Ground state of 12 particles with the Coulomb repulsion 1/r in a 3D harmonic trap

12 identical classical particles move in 3 dimensions, each with the energy U = ρ²/2 at distance ρ from the centre. Each of the 66 pairs adds v = 1/r, with r the straight-line distance. Enclose the lowest energy E₀ over all configurations.

Bounds are rounded outwards (lower ones down, upper ones up). Gaps come from the printed bounds.

The tangent in r² at r = 2.29 gives v ≥ 0.65502 − 0.041636r² (rounded outwards). As Σ_pairs r² ≤ 12 Σρ², each particle is left with U − 0.499632ρ² ≥ 0, and E₀ ≥ 43.23.

The best of 600 numerical descents (point group Ih), with its particles grouped by ρ, and with distances and energies from the unrounded positions:
particles | ρ | nearest r | ΣU | Σv within
12 | 1.6 | 1.682 | 15.3628 | 30.7255
The total, verified and rounded up, gives E₀ ≤ 46.0883.

Let K(x, x′) = Σ_m K_m(ρ, ρ′) P_m(cos γ), with Legendre polynomials of the angle γ at the centre. If each K_m is a positive semidefinite form in a few functions of ρ, then Σ_ij K, with i = j included, is a sum of squares. Subtracting it and sharing the one-body terms among the pairs gives E₀ ≥ 66 min [v − 2K(x, x′) + W(x) + W(x′)] with W = [U − K(x, x)]/11. With functions adapted to the trial configuration above, a semidefinite program picks K at sampled positions, and the minimum is then bounded rigorously on small cells, and far out by the growth of U. Its dual, the relaxed optimum, is a pair distribution that no configuration need have. The table gives its (uncertified) particle count and mean ρ. Gaps are relative to 12a|v′(a)| = 7.14, with a = 1.68 the median nearest distance.
functions for m = 0, 1, … | relaxed optimum | lower bound | gap | seconds
3 1 1 | 12 at 1.51 | 44.71 | 19% | 4.1
4 2 1 1 | 12 at 1.56 | 45.829 | 3.6% | 4.4
4 2 2 1 1 1 | 12 at 1.59 | 46.0359 | 0.73% | 5.3
5 3 3 2 2 1 1 1 | 12 at 1.6 | 46.0871 | 0.017% | 4.9

A harmonic costs nothing on a thin shell where its own sum vanishes. On the trial's largest row, the unrounded angles give Σ_ij P_m(cos γ) = 0, 0, 0, 0, 0, 63.36, 0 for m = 1 to 7. Most of the best kernel's gap of 0.0012 is lost in passing from sampled positions to whole cells.

In all, 46.0871 ≤ E₀ ≤ 46.0883, a gap of 0.017% against the tangent's 40%.